Is the CCSD density matrix that of any state? Acrolein (H₂CCHCHO) with C3–O at 1.7 Å, (10e, 9o)

The model geometry is planar Cs, with these bond lengths in Å: C1–C2 1.33; C2–C3 1.46; C3–O 1.20; C1–H1 1.08; C1–H2 1.08; C2–H3 1.08; C3–H4 1.11. Angles: C3–C2–C1 122°, O–C3–C2 125°, H3–C2–C1 122°, H1–C1–C2 122°, H2–C1–C2 121°, H4–C3–C2 114°. Dihedrals: O–C3–C2–C1 180°, C3–C2–C1–H1 180°. From there C3–O is set to 1.7 Å, the pieces moving rigidly. H is the Coulomb Hamiltonian of 10 electrons in the 9 natural orbitals of a ¹A′ CASSCF/6-31G solution, with 10 inner orbitals (10 a′) kept full. This finite model is defined by its integrals in double precision, and its lower bounds say nothing about the continuum.

Orbitals (Cs labels; main atomic weights):
1 (a′): mainly s; O 2s 77%
2 (a′): σ(C1–H2); H2 1s 43%, C1 2p 41%
3 (a″): π(C–C); C2 2p 48%, C1 2p 37%
4 (a′): σ(C3–O); O 2p 59%, C3 2p 30%
5 (a″): π(C3–O); O 2p 61%, C3 2p 26%
6 (a″): π*(C3–O); C3 2p 45%, O 2p 36%
7 (a′): σ*(C3–O); O 2p 39%, C3 2p 37%
8 (a″): π*(C–C); C2 2p 49%, C1 2p 35%
9 (a′): σ*(C1–H2); H2 1s 54%, C1 2p 26%

The determinant Φ with occupations |222220000⟩ lies at −190.5001 hartree. E is H's lowest singlet eigenvalue, in millihartree (mEh) from there, and −E will be called the correlation energy. Which positivity conditions do the CCSD moments break, and does that take the CCSD energy below E?

Energy bounds are rounded outwards (lower ones down, upper ones up), and the Hartree–Fock, MP2, CCSD and CCSD(T) energies towards E. The bounds' gaps, and the percentages that follow, come from the printed numbers.

⟨H⟩ is linear in the one- and two-electron density matrices (the moments), so its minimum under conditions that every state obeys is a lower bound, here certified in interval arithmetic. The minimizing moments are called the optimum. With annihilators a, occupations n = a†a and their total N, ⟨B†B⟩ ≥ 0 for any linear combination B of monomials aa (D), a†a† (Q) or a†a (G). For aaa (T1) or a†aa (T2), the three-electron terms cancel in ⟨B†B + BB†⟩ ≥ 0. The moments are spin-invariant, and obey the sum rules ⟨X(N − 10)⟩ = ⟨XS_z⟩ = 0 for X = 1 or a†a.

Full CI (2,676 ¹A′ functions) gives a state Ψ with the leading weights |222220000⟩ 0.777, |222202000⟩ 0.093, |222111100⟩ 0.028, |221211010⟩ 0.021, |222020200⟩ 0.021, |220220020⟩ 0.015. Ψ proves E ≤ −210.633 and is numerically exact, so a lower bound's gap to that is its own slack. MP2, CCSD (iterated from the CISD amplitudes) and CCSD(T) are floating-point values for the same H, on the restricted Hartree–Fock solution that Φ relaxes to. Its HOMO–LUMO gap is 0.41 hartree. In mEh from Φ, it lies at −13.624, MP2 at −142.629, CCSD at −200.433 and CCSD(T) at −213.079.

The CCSD moments are symmetrized matrix elements between its left (Λ) and right states. They obey the sum rules and give its energy, but since the two states differ, squares need not be positive. Like the optima, they are uncertified. In this selection, n with no arrow counts both spins, and S is an orbital's spin.
rounded mean of | Ψ | CCSD | DQG+T1+T2 | DQG
n₁ | 1.997 | 1.997 | 1.997 | 1.995
n₂ | 1.981 | 1.981 | 1.981 | 1.978
n₃ | 1.914 | 1.918 | 1.913 | 1.905
n₄ | 1.901 | 1.911 | 1.894 | 1.888
n₅ | 1.725 | 1.777 | 1.728 | 1.708
n₆ | 0.282 | 0.230 | 0.280 | 0.303
n₇ | 0.101 | 0.090 | 0.107 | 0.112
n₈ | 0.080 | 0.076 | 0.081 | 0.089
n₉ | 0.019 | 0.018 | 0.019 | 0.021
a†₆↑a†₆↓a₅↓a₅↑ | −0.291 | −0.264 | −0.288 | −0.307
a†₇↑a†₇↓a₄↓a₄↑ | −0.165 | −0.159 | −0.170 | −0.177
a†₈↑a†₈↓a₃↓a₃↑ | −0.137 | −0.137 | −0.137 | −0.170
S₄·S₅ | −0.019 | −0.022 | −0.019 | −0.023
S₆·S₈ | −0.018 | −0.018 | −0.018 | −0.013

An eigenvalue is the least value of a condition's mean square over B with coefficients of norm 1. For the CCSD moments:
condition | eigenvalue | its operator B
D | −0.0022 | 0.64 a₇↓a₇↑ − 0.62 a₆↓a₆↑ + 0.26 a₈↓a₆↑ − 0.26 a₈↑a₆↓ − 0.19 a₅↓a₅↑ + …
Q | −0.0025 | 0.77 a†₅↑a†₅↓ − 0.53 a†₄↑a†₄↓ + 0.23 a†₆↑a†₆↓ − 0.12 a†₃↑a†₅↓ + 0.12 a†₃↓a†₅↑ + …
G | −0.0052 | 0.56 a†₄↑a₇↑ + 0.56 a†₄↓a₇↓ − 0.40 a†₅↑a₆↑ − 0.40 a†₅↓a₆↓ + …
T1 | −0.0024 | 0.50 a₇↑a₆↑a₅↓ − 0.50 a₇↑a₆↓a₅↑ + 0.49 a₆↓a₆↑a₄↑ + 0.19 a₇↑a₆↓a₃↑ − 0.18 a₇↑a₆↑a₃↓ + …
T2 | −0.0081 | 0.40 n₆↑a₅↑ + 0.38 n₆↓a₅↑ − 0.31 a†₅↓a₆↓a₆↑ − 0.23 n₅↓a₅↑ − 0.20 a†₄↑a₇↑a₅↑ + …

CCSD violates D, for example on orbitals 3 [π(C–C)], 5 [π(C3–O)], 6 [π*(C3–O)] and 8 [π*(C–C)]. Take B₁ = a₅↑a₃↑ and B₂ = a₈↑a₆↑.
rounded mean of | Ψ | CCSD
B₁†B₁ = n₃↑n₅↑ | 0.8250 | 0.8482
B₂†B₂ = n₆↑n₈↑ | 0.0055 | 0.0005
B₁†B₂ = a†₃↑a†₅↑a₈↑a₆↑ | −0.0323 | −0.0296
In the last column the cross term's size exceeds the Cauchy–Schwarz limit √(0.8482×0.0005) = 0.0206. For B = B₁ + 20B₂, ⟨B†B⟩ = 0.8482 + 400×0.0005 − 40×0.0296 = −0.1358, against 1.7330 in Ψ.

CCSD violates Q, for example on orbitals 4 [σ(C3–O)] and 7 [σ*(C3–O)]. Take B₁ = a†₇↑a†₇↓ and B₂ = a†₄↑a†₄↓.
rounded mean of | Ψ | CCSD
B₁†B₁ = (1−n₇↑)(1−n₇↓) = 1 − n₇↑ − n₇↓ + n₇↑n₇↓ | 0.9316 | 0.9367
B₂†B₂ = (1−n₄↑)(1−n₄↓) = 1 − n₄↑ − n₄↓ + n₄↑n₄↓ | 0.0315 | 0.0263
B₁†B₂ = a₇↓a₇↑a†₄↑a†₄↓ = a†₄↑a†₄↓a₇↓a₇↑ | −0.1651 | −0.1589
In the last column the cross term's size exceeds the Cauchy–Schwarz limit √(0.9367×0.0263) = 0.1570. For B = B₁ + 6B₂, ⟨B†B⟩ = 0.9367 + 36×0.0263 − 12×0.1589 = −0.0233, against 0.0844 in Ψ.

CCSD violates G, for example on orbitals 4 [σ(C3–O)], 5 [π(C3–O)], 6 [π*(C3–O)] and 7 [σ*(C3–O)]. Take B₁ = a†₇↑a₄↓, B₂ = a†₅↑a₆↓ and B₃ = a†₄↑a₇↓.
rounded mean of | Ψ | CCSD
B₁†B₁ = n₄↓(1−n₇↑) = n₄↓ − n₄↓n₇↑ | 0.9350 | 0.9410
B₂†B₂ = (1−n₅↑)n₆↓ = n₆↓ − n₅↑n₆↓ | 0.1184 | 0.0920
B₃†B₃ = (1−n₄↑)n₇↓ = n₇↓ − n₄↑n₇↓ | 0.0350 | 0.0306
B₁†B₂ = a†₄↓a₇↑a†₅↑a₆↓ = −a†₄↓a†₅↑a₇↑a₆↓ | 0.0597 | 0.0642
B₁†B₃ = a†₄↓a₇↑a†₄↑a₇↓ = −a†₄↑a†₄↓a₇↓a₇↑ | 0.1651 | 0.1589
B₂†B₃ = a†₆↓a₅↑a†₄↑a₇↓ = −a†₄↑a†₆↓a₇↓a₅↑ | 0.0286 | 0.0310
For B = B₁ + 2B₂ − 7B₃, the last column gives ⟨B†B⟩ = 0.9410 + 4×0.0920 + 49×0.0306 + 4×0.0642 − 14×0.1589 − 28×0.0310 = −0.0274, against 0.2502 in Ψ.

CCSD violates T1, for example on orbitals 1 [mainly s], 4 [σ(C3–O)], 6 [π*(C3–O)] and 7 [σ*(C3–O)]. Take B₁ = a₄↓a₄↑a₁↑, B₂ = a₆↓a₆↑a₁↑ and B₃ = a₇↓a₇↑a₁↑ (braces are anticommutators).
rounded mean of | Ψ | CCSD
{B₁†, B₁} = n₁↑n₄↑n₄↓ + (1−n₁↑)(1−n₄↑)(1−n₄↓) = 1 − n₁↑ − n₄↑ − n₄↓ + n₁↑n₄↑ + n₁↑n₄↓ + n₄↑n₄↓ | 0.9311 | 0.9363
{B₂†, B₂} = n₁↑n₆↑n₆↓ + (1−n₁↑)(1−n₆↑)(1−n₆↓) | 0.1105 | 0.0837
{B₃†, B₃} = n₁↑n₇↑n₇↓ + (1−n₁↑)(1−n₇↑)(1−n₇↓) | 0.0321 | 0.0269
{B₁†, B₂} = [n₁↑ + (1−n₁↑)]a†₄↑a†₄↓a₆↓a₆↑ = a†₄↑a†₄↓a₆↓a₆↑ | −0.0206 | −0.0220
{B₁†, B₃} = [n₁↑ + (1−n₁↑)]a†₄↑a†₄↓a₇↓a₇↑ = a†₄↑a†₄↓a₇↓a₇↑ | −0.1651 | −0.1589
{B₂†, B₃} = [n₁↑ + (1−n₁↑)]a†₆↑a†₆↓a₇↓a₇↑ = a†₆↑a†₆↓a₇↓a₇↑ | 0.0104 | 0.0119
For B = 2B₁ − B₂ + 11B₃, the last column gives ⟨B†B + BB†⟩ = 4×0.9363 + 0.0837 + 121×0.0269 + 4×0.0220 − 44×0.1589 − 22×0.0119 = −0.0816, against 0.3082 in Ψ.

CCSD violates T2, for example on orbitals 1 [mainly s], 4 [σ(C3–O)], 5 [π(C3–O)], 6 [π*(C3–O)] and 7 [σ*(C3–O)]. Take B₁ = a†₇↓a₄↑a₁↑, B₂ = a†₅↓a₆↑a₁↑ and B₃ = a†₄↓a₇↑a₁↑.
rounded mean of | Ψ | CCSD
{B₁†, B₁} = n₁↑n₄↑(1−n₇↓) + (1−n₁↑)(1−n₄↑)n₇↓ = n₇↓ + n₁↑n₄↑ − n₁↑n₇↓ − n₄↑n₇↓ | 0.93446 | 0.94040
{B₂†, B₂} = n₁↑(1−n₅↓)n₆↑ + (1−n₁↑)n₅↓(1−n₆↑) | 0.11899 | 0.09271
{B₃†, B₃} = n₁↑(1−n₄↓)n₇↑ + (1−n₁↑)n₄↓(1−n₇↑) | 0.03542 | 0.03106
{B₁†, B₂} = −[n₁↑ + (1−n₁↑)]a†₄↑a†₅↓a₇↓a₆↑ = −a†₄↑a†₅↓a₇↓a₆↑ | 0.05972 | 0.06419
{B₁†, B₃} = −[n₁↑ + (1−n₁↑)]a†₄↑a†₄↓a₇↓a₇↑ = −a†₄↑a†₄↓a₇↓a₇↑ | 0.16507 | 0.15887
{B₂†, B₃} = −[n₁↑ + (1−n₁↑)]a†₄↓a†₆↑a₇↑a₅↓ = −a†₄↓a†₆↑a₇↑a₅↓ | 0.02857 | 0.03097
For B = 2B₁ + 3B₂ − 13B₃, the last column gives ⟨B†B + BB†⟩ = 4×0.94040 + 9×0.09271 + 169×0.03106 + 12×0.06419 − 52×0.15887 − 78×0.03097 = −0.06149, against 0.69927 in Ψ.

The lower bounds L are:
conditions | L | gap over −E | seconds
DQ | −1927.617 | 815% | 1.3
DQG | −228.515 | 8.5% | 1.3
DQG+T1 | −218.169 | 3.6% | 3.5
DQG+T1+T2 | −212.497 | 0.88% | 27
Each comes with an identity ⟨H⟩ − L = a sum of squares, which holds for any moments that obey the sum rules. Split by condition, the certificates found give, in mEh:
certificate | moments | D | Q | G | T1 | T2 | rounding | ⟨H⟩ − L
DQ | Ψ | 212.462 | 1504.521 | – | – | – | 0.001 | 1716.984
DQ | CCSD | 205.542 | 1521.641 | – | – | – | 0.001 | 1727.184
DQG | Ψ | 1.614 | 2.502 | 13.765 | – | – | 0.001 | 17.882
DQG | CCSD | 1.808 | 3.457 | 22.816 | – | – | 0.001 | 28.082
DQG+T1 | Ψ | 0.095 | 1.089 | 3.643 | 2.708 | – | 0.001 | 7.536
DQG+T1 | CCSD | 0.185 | 1.413 | 13.790 | 2.347 | – | 0.001 | 17.736
DQG+T1+T2 | Ψ | 0.012 | 0.014 | 0.470 | 0.007 | 1.360 | 0.001 | 1.864
DQG+T1+T2 | CCSD | 0.082 | 0.049 | 2.969 | 0.008 | 8.954 | 0.002 | 12.064

CCSD is at least 10.200 mEh above E (about 4.8% of −E), although no state has its moments. Only DQG+T1+T2 shows that CCSD(T) is below E, and puts it at least 0.582 mEh below (about 0.28% of −E). MP2 is at least 68.004 mEh above E (about 32% of −E).